Temple's bound for an excited level of the bare nuclei of AlH₂ with one electron, AlH₂¹⁴⁺

Nuclei 1–3, of charges 1, 13, 1, are fixed in the xy plane with R₁₂ = 3, R₂₃ = 3 and an angle of 118° at 2, which the x axis bisects. An electron in ℝ³, at distances r₁, r₂, r₃ from them, has H = −½Δ − 1/r₁ − 13/r₂ − 1/r₃ in atomic units. We enclose the lowest level E that transforms like z under C₂v, about the centroid, from a trial function's mean ⟨H⟩ and variance σ².

Bounds are rounded outwards (lower ones down, upper ones up), and gaps come from the printed numbers. Each basis's ⟨H⟩ and Eckart's numerator are rounded up, and ρ and Eckart's denominator down.

The point group C₂v makes the sites within {1,3} equivalent. The distances, which the sums use unrounded, are
site | to 1 | to 2 | to 3 | others' charge/distance, summed
1 | 0 | 3 | 5.14 | 4.53
2 | 3 | 0 | 3 | 0.667

All trial functions below have E's symmetry. If ρ is at most the next level of that symmetry, then ⟨(H−E)(H−ρ)⟩ ≥ 0, so E ≥ ⟨H⟩ − σ²/(ρ − ⟨H⟩) once ⟨H⟩ < ρ. Birman–Schwinger with N Sturmian shells on each of the 3 sites and a bounded tail certifies these floors under the first three such levels:
N | lowest | second | third | time
2 | −25.7 | −13.4 | −12.6 | 20 ms
4 | −23.9 | −11.3 | −11.3 | 20 ms
6 | −23.1 | −10.7 | −10.7 | 30 ms
8 | −22.6 | −10.5 | −10.4 | 60 ms
12 | −22.2 | −10.3 | −10.2 | 0.4 s
18 | −21.92 | −10.15 | −10.06 | 5.9 s
So take ρ = −10.2.

Now give each site Gaussians with exponents 0.4×2.5ʲ, j = 0–16 for p, 0–7 for d and 2–5 for f, and keep their combinations of that symmetry; the interval integrals take 2.7 s. Temple uses the Ritz vector, and Lehmann's bound is Temple's maximized over the basis, which grows in j or in angular momentum, whichever gives the smaller σ². The split is the percentage of σ² within 0.02 of a site, from 0.02 to 0.2, and beyond 0.2 (uncertified).
basis | size | ⟨H⟩ | σ² ≤ | split | Temple | Lehmann | its gap/(−E)
p, j≤4 | 10 | −21.325 | 69.3 | 2/83/15 | −27.56 | −22.21 | 4.1%
p, j≤6 | 14 | −21.779 | 12.5 | 17/82/1 | −22.86 | −22.12 | 1.6%
p, j≤8 | 18 | −21.7885 | 1.10 | 75/22/3 | −21.884 | −21.866 | 0.36%
p, j≤11 | 24 | −21.78864 | 0.0491 | 42/2/56 | −21.7929 | −21.7927 | 0.019%
p, j≤16 | 34 | −21.78864 | 0.0289 | 1/3/96 | −21.7912 | −21.7911 | 0.011%
pd, j≤16 | 58 | −21.78868 | 0.0284 | 1/3/96 | −21.7912 | −21.7911 | 0.011%
pdf, j≤16 | 78 | −21.78868 | 0.0284 | 1/3/96 | −21.7912 | −21.7911 | 0.011%
In the last row Temple's bound is 0.0284/11.6 ≈ 0.0024 under ⟨H⟩, and beats the Sturmian floor −21.92.

Raising the top exponent from 610 to 9537 divides σ² by 22 and lifts Temple's bound by 0.091, while the unrounded ⟨H⟩ moves by 0.0001. In the row p, j≤4, Lehmann's vector cuts Temple's error, measured from −21.78868, 14-fold although only 33% of it is the wanted state; 29% is the last row's second Ritz state, at −10.1.

Leaving out some of the 78 functions moves the two unrounded bounds as follows:
left out | ⟨H⟩ rises by | Lehmann falls by
j>8 | 0.00011 | 0.074
exponents up to 1 | 0.00017 | 5.1×10⁻⁵
d | 3.8×10⁻⁵ | 9.6×10⁻⁶
f | 1.0×10⁻⁶ | 7.1×10⁻⁷
those on {1,3} | 5.6×10⁻⁶ | 3.0×10⁻⁶
those on {2} | 17 | no bound is left

With ρ = −13.4 from N = 2, Temple's last gap would be 0.0034 in place of 0.0024. Lehmann's method can't use the third floor, −10.1, as the second Ritz value, −10.08, isn't clearly under it. By Eckart's inequality, at most (⟨H⟩ − E)/(ρ − E) ≤ 0.0025/11.5 ≤ 0.00022 of the last Ritz vector's squared norm lies outside the true state. Altogether −21.7911 ≤ E ≤ −21.78868.